Temple's inequality for two electrons on a triangle with a tail

The bonds ⟨ij⟩ are 1–2, 1–3, 2–3, 3–4. An up and a down electron hop with amplitude −t, and have energy U on the same site and V on bonded sites. Enclose the lowest eigenvalue E₀ for
  (a) t = 1 on 3–4 and 2 elsewhere; U = −4; V = 3
  (b) t = 1; U = −4; V = −2
  (c) t = 2; U = 12; V = 3

Bounds on energies and overlaps are rounded outwards (lower ones down, upper ones up). Percentages come from the rounded numbers as printed.

(a) Let ψ depend on the particles' sites, in the order named. No off-diagonal element is positive, so by Perron–Frobenius some ground state is nonnegative and has every symmetry. Up to the site permutation (1 2), and exchanging the electrons, the amplitudes (with their weights) are ψ₁ on [1,1] (2), ψ₂ on [1,2] (2), ψ₃ on [1,3] (4), ψ₄ on [1,4] (4), ψ₅ on [3,3] (1), ψ₆ on [3,4] (2), ψ₇ on [4,4] (1). The weight w counts the configurations that share an amplitude. H is symmetric for the squared norm Σ wψ², and ⟨H⟩ = Σ wψ(Hψ)/Σ wψ². On the amplitudes, H acts as
  (Hψ)₁ = −4ψ₁ − 4ψ₂ − 4ψ₃
  (Hψ)₂ = −4ψ₁ + 3ψ₂ − 4ψ₃
  (Hψ)₃ = −2ψ₁ − 2ψ₂ + ψ₃ − ψ₄ − 2ψ₅
  (Hψ)₄ = −ψ₃ − 2ψ₄ − 2ψ₆
  (Hψ)₅ = −8ψ₃ − 4ψ₅ − 2ψ₆
  (Hψ)₆ = −4ψ₄ − ψ₅ + 3ψ₆ − ψ₇
  (Hψ)₇ = −2ψ₆ − 4ψ₇

Delete row and column 3. What is left maps (2, 1, 1, 1, 1, 1) to (−12, −5, −4, −6, −3, −6), so none of its levels is below the smallest entry-by-entry ratio of the second vector to the first (Barta). By interlacing, the second level of these equations is at least β = −6. Then ⟨(H − E₀)(H − β)⟩ ≥ 0 gives E₀ ≥ ⟨H⟩ − σ²/(β − ⟨H⟩), for a state of variance σ² with ⟨H⟩ < β (Temple), while E₀ ≤ ⟨H⟩.

ψ = (2, 1, 1, 0, 2, 0, 0) has Hψ = (−16, −9, −9, −1, −16, −2, 0), and
  ⟨ψ|ψ⟩ = 8 + 2 + 4 + 4 = 18
  ⟨ψ|Hψ⟩ = −64 − 18 − 36 − 32 = −150
  ⟨Hψ|Hψ⟩ = 512 + 162 + 324 + 4 + 256 + 8 = 1266
So ⟨H⟩ = −150/18 = −25/3 ≤ −8.3333 and σ² = 1266/18 − (150/18)² ≈ 0.8889. In terms of the three sums, Temple's bound is (β⟨ψ|Hψ⟩ − ⟨Hψ|Hψ⟩)/(β⟨ψ|ψ⟩ − ⟨ψ|Hψ⟩), so E₀ ≥ [−6·(−150) − 1266]/[−6·18 + 150] = −61/7 ≥ −8.7143.

ψ = (14, 8, 8, 2, 15, 2, 1) has Hψ = (−120, −64, −68, −16, −128, −18, −8), and
  ⟨ψ|ψ⟩ = 392 + 128 + 256 + 16 + 225 + 8 + 1 = 1026
  ⟨ψ|Hψ⟩ = −3360 − 1024 − 2176 − 128 − 1920 − 72 − 8 = −8688
  ⟨Hψ|Hψ⟩ = 28800 + 8192 + 18496 + 1024 + 16384 + 648 + 64 = 73608
So ⟨H⟩ = −8688/1026 = −1448/171 ≤ −8.4678 and σ² = 73608/1026 − (8688/1026)² ≈ 0.0384. Then E₀ ≥ [−6·(−8688) − 73608]/[−6·1026 + 8688] = −1790/211 ≥ −8.4835. This state's squared overlap with the ground state is at least (β − ⟨H⟩)/(β − E₀) (Eckart), and so by the lower bound at least 0.993.

Hence −8.4835 ≤ E₀ ≤ −8.4678, a gap of 0.35% of the trial energy's depth below the best unsymmetrized configuration (at −4). Numerically (uncertified) E₀ ≈ −8.4711, so the lower bound has 79% of the slack.

(b) Now
  (Hψ)₁ = −4ψ₁ − 2ψ₂ − 2ψ₃
  (Hψ)₂ = −2ψ₁ − 2ψ₂ − 2ψ₃
  (Hψ)₃ = −ψ₁ − ψ₂ − 3ψ₃ − ψ₄ − ψ₅
  (Hψ)₄ = −ψ₃ − ψ₄ − ψ₆
  (Hψ)₅ = −4ψ₃ − 4ψ₅ − 2ψ₆
  (Hψ)₆ = −2ψ₄ − ψ₅ − 2ψ₆ − ψ₇
  (Hψ)₇ = −2ψ₆ − 4ψ₇

Delete row and column 3. What is left maps (3, 2, 1, 4, 3, 4) to (−16, −10, −4, −22, −16, −22), so β = −11/2.

ψ = (3, 2, 2, 1, 4, 1, 1) has Hψ = (−20, −14, −16, −4, −26, −9, −6), and
  ⟨ψ|ψ⟩ = 18 + 8 + 16 + 4 + 16 + 2 + 1 = 65
  ⟨ψ|Hψ⟩ = −120 − 56 − 128 − 16 − 104 − 18 − 6 = −448
  ⟨Hψ|Hψ⟩ = 800 + 392 + 1024 + 64 + 676 + 162 + 36 = 3154
So ⟨H⟩ = −448/65 ≤ −6.8923 and σ² = 3154/65 − (448/65)² ≈ 1.0192. Then E₀ ≥ [−(11/2)·(−448) − 3154]/[−(11/2)·65 + 448] = −1380/181 ≥ −7.6244.

ψ = (10, 7, 8, 2, 13, 4, 3) has Hψ = (−70, −50, −56, −14, −92, −28, −20), and
  ⟨ψ|ψ⟩ = 200 + 98 + 256 + 16 + 169 + 32 + 9 = 780
  ⟨ψ|Hψ⟩ = −1400 − 700 − 1792 − 112 − 1196 − 224 − 60 = −5484
  ⟨Hψ|Hψ⟩ = 9800 + 5000 + 12544 + 784 + 8464 + 1568 + 400 = 38560
So ⟨H⟩ = −5484/780 = −457/65 ≤ −7.0307 and σ² = 38560/780 − (5484/780)² ≈ 0.0042. Then E₀ ≥ [−(11/2)·(−5484) − 38560]/[−(11/2)·780 + 5484] = −4199/597 ≥ −7.0336. This state's squared overlap with the ground state is at least 0.998.

Hence −7.0336 ≤ E₀ ≤ −7.0307, a gap of 0.096% of the trial energy's depth below the best unsymmetrized configuration (at −4). Numerically E₀ ≈ −7.03181, so the lower bound has 62% of the slack.

(c) Now
  (Hψ)₁ = 12ψ₁ − 4ψ₂ − 4ψ₃
  (Hψ)₂ = −4ψ₁ + 3ψ₂ − 4ψ₃
  (Hψ)₃ = −2ψ₁ − 2ψ₂ + ψ₃ − 2ψ₄ − 2ψ₅
  (Hψ)₄ = −2ψ₃ − 2ψ₄ − 2ψ₆
  (Hψ)₅ = −8ψ₃ + 12ψ₅ − 4ψ₆
  (Hψ)₆ = −4ψ₄ − 2ψ₅ + 3ψ₆ − 2ψ₇
  (Hψ)₇ = −4ψ₆ + 12ψ₇

Delete row and column 4. What is left maps (2, 3, 3, 2, 1, 1) to (0, −11, −11, −4, −3, 8), so β = −11/3.

ψ = (1, 2, 3, 4, 2, 3, 1) has Hψ = (−8, −10, −15, −20, −12, −13, 0), and
  ⟨ψ|ψ⟩ = 2 + 8 + 36 + 64 + 4 + 18 + 1 = 133
  ⟨ψ|Hψ⟩ = −16 − 40 − 180 − 320 − 24 − 78 = −658
  ⟨Hψ|Hψ⟩ = 128 + 200 + 900 + 1600 + 144 + 338 = 3310
So ⟨H⟩ = −658/133 = −94/19 ≤ −4.9473 and σ² = 3310/133 − (658/133)² ≈ 0.4108. Then E₀ ≥ [−(11/3)·(−658) − 3310]/[−(11/3)·133 + 658] = −2692/511 ≥ −5.2682.

ψ = (5, 9, 13, 16, 9, 11, 3) has Hψ = (−28, −45, −65, −80, −40, −55, −8), and
  ⟨ψ|ψ⟩ = 50 + 162 + 676 + 1024 + 81 + 242 + 9 = 2244
  ⟨ψ|Hψ⟩ = −280 − 810 − 3380 − 5120 − 360 − 1210 − 24 = −11184
  ⟨Hψ|Hψ⟩ = 1568 + 4050 + 16900 + 25600 + 1600 + 6050 + 64 = 55832
So ⟨H⟩ = −11184/2244 = −932/187 ≤ −4.9839 and σ² = 55832/2244 − (11184/2244)² ≈ 0.0407. Then E₀ ≥ [−(11/3)·(−11184) − 55832]/[−(11/3)·2244 + 11184] = −3706/739 ≥ −5.0149. This state's squared overlap with the ground state is at least 0.977.

Hence −5.0149 ≤ E₀ ≤ −4.9839, a gap of 0.62% of the trial energy's depth below the best unsymmetrized configuration (at 0). Numerically E₀ ≈ −4.9867, so the lower bound has 91% of the slack.